Temple's bound by hand for the lowest Pᵉ level of charges −2, −3, +10 with masses 4, 1, ∞

Particles 1, 2 and 3 have charges −2, −3, +10 and masses 4, 1, ∞, and move in continuous space. With ħ = 1,
H = p₁²/8 + p₂²/2 − 20/r₁ − 30/r₂ + 6/r₁₂,
where r₁ and r₂ are measured from particle 3.
The Pᵉ sector has L = 1 and even parity. It has no s orbitals, so its continuum starts at E∞ = −200, the 2p energy of the pair (1, 3). Enclose its lowest level E₁ with a single exponential, relative to the binding energy B = E∞ − E₁.

Bounds are rounded outwards (lower ones down, upper ones up). Gaps and the final percentages come from the printed numbers.

The next level. Removing the positive term 6/r₁₂ lowers the first levels to −312.5 (2p2p), −250 (2p3p) and −228.125 (2p4p). On 2p2p and 2p3p, r₁₂ has the matrix D ≈ [0.17975, −0.056005; −0.056005, 0.42264], and by Cauchy–Schwarz 1/r₁₂ is at least the operator that is D⁻¹ on them and 0 elsewhere (Bazley's projection). Adding 6D⁻¹ to their energies gives [−277.683, 4.614; 4.614, −235.192], with eigenvalues −278.18 and −234.70. 2p4p and the higher states stay put, so, rounding down, E₂ ≥ −234.7. With no level in between, (H − E₁)(H + 234.7) ≥ 0, which is Temple's E₁ ≥ ⟨H⟩ − σ²/(−234.7 − ⟨H⟩) for a state with ⟨H⟩ < −234.7 and variance σ².

An uncorrelated function. Take φ = A exp(−40r₁ − 13r₂), with wⱼ = xⱼ + iyⱼ, A = w₁z₂ − z₁w₂ and θᵢ the angle at particle i:
Hφ/φ = −284.5 − 4/r₂ + 6/r₁₂.
Here ⟨1/r₂⟩ = 6.5 and ⟨1/r₁₂⟩ ≈ 5.9819, so ⟨H⟩ ≈ −284.5000 − 26.0000 + 35.8914 = −274.6086, which rounds up to −274.608. Also ⟨1/r₁₂²⟩ ≈ 45.798, ⟨1/r₂²⟩ = 169/3 and ⟨1/(r₂r₁₂)⟩ ≈ 48.299. The covariances of 1/r₂ and 1/r₁₂ are
[14.1, 9.42; 9.42, 10.0].
Weighted by the coefficients in Hφ/φ, the diagonal gives 226 + 360 and the cross terms −452, so σ² ≈ 134. Subtracting 134/39.908 gives −277.97 ≤ E₁ ≤ −274.608.

A correlated function. Take φ = A exp(−40r₁ − 14r₂ + 1.25r₁₂):
Hφ/φ ≈ −298.97656 − 2/r₂ + 2.875/r₁₂ + 12.5 cos θ₁ + 17.5 cos θ₂.
Here ⟨1/r₂⟩ ≈ 6.42361, ⟨1/r₁₂⟩ ≈ 5.83055, ⟨cos θ₁⟩ ≈ 0.322778 and ⟨cos θ₂⟩ ≈ 0.922222, so ⟨H⟩ ≈ −298.97656 − 12.84722 + 16.76283 + 4.03473 + 16.13889 = −274.88733, which rounds up to −274.887. The covariances of 1/r₂, 1/r₁₂, cos θ₁ and cos θ₂ are
[13.988, 9.1047, 0.45524, −0.27996; 9.1047, 9.3865, −0.072948, −0.20842; 0.45524, −0.072948, 0.17982, −0.010421; −0.27996, −0.20842, −0.010421, 0.015158].
Weighted by the coefficients in Hφ/φ, the diagonal gives 55.952 + 77.585 + 28.097 + 4.642 and the cross terms −138.643, so σ² ≈ 27.63. Subtracting 27.63/40.187 gives −275.575 ≤ E₁ ≤ −274.887.

For scale, a separate calculation with 91 Hylleraas terms gives −274.97915 ≤ E₁ ≤ −274.97903, whose upper end gives B ≈ 75.0. These are several choices of exp(−αr₁ − βr₂ + γr₁₂), some tuned on a coarse grid:
choice | α, β, γ | E₁ ≤ | σ² | E₁ ≥ | gap/B
hydrogenic | 40, 15, 0 | −271.993 | 446.6 | −283.97 | 0.16
tuned for ⟨H⟩ at γ = 0 | 39.5, 12.5, 0 | −274.706 | 132.7 | −278.03 | 0.044
tuned for Temple at γ = 0 | 40, 13, 0 | −274.608 | 134 | −277.97 | 0.045
tuned for ⟨H⟩ | 40, 13.5, 1 | −274.908 | 35.8 | −275.799 | 0.012
tuned for Temple | 40, 14, 1.25 | −274.887 | 27.63 | −275.575 | 0.0092
exact cusps | 40, 15, 2.4 | −274.558 | 103.24 | −277.149 | 0.035

One more term, ψ = (1 + t f) A exp(−40r₁ − 14r₂ + 1.25r₁₂), with t chosen for the lower bound:
f | t | E₁ ≤ | σ² | E₁ ≥ | gap/B
r₁₂² | −0.6 | −274.813 | 27.64 | −275.503 | 0.0092
r₁r₂ cos θ₃ | 2.1 | −274.917 | 20.6 | −275.430 | 0.0068
(r₁ − r₂)² | 0.53 | −274.911 | 25.3 | −275.541 | 0.0084
The table leaves out f = r₁₂, r₁r₂, r₁, r₂, r₂² and (r₁₂ − r₂), each of which removes under 3% of the lower bound's error. For f = r₁r₂ cos θ₃, in Lehmann's form, E₁ ≥ −234.7 + ‖(H + 234.7)ψ‖²/⟨ψ|H + 234.7|ψ⟩ ≈ −234.7 − (1642.65 − 5.80716t + 1.11188t²)/(40.1873 − 0.00340677t − 0.00635072t²), which at t = 2.1 is at least −275.430.

Measured from −274.97903, that function's upper bound is 0.083% of B higher and its lower bound 0.60% lower, against 50% without repulsion. Bazley's small matrix itself gives E₁ ≥ −278.2, which is 4.3% lower.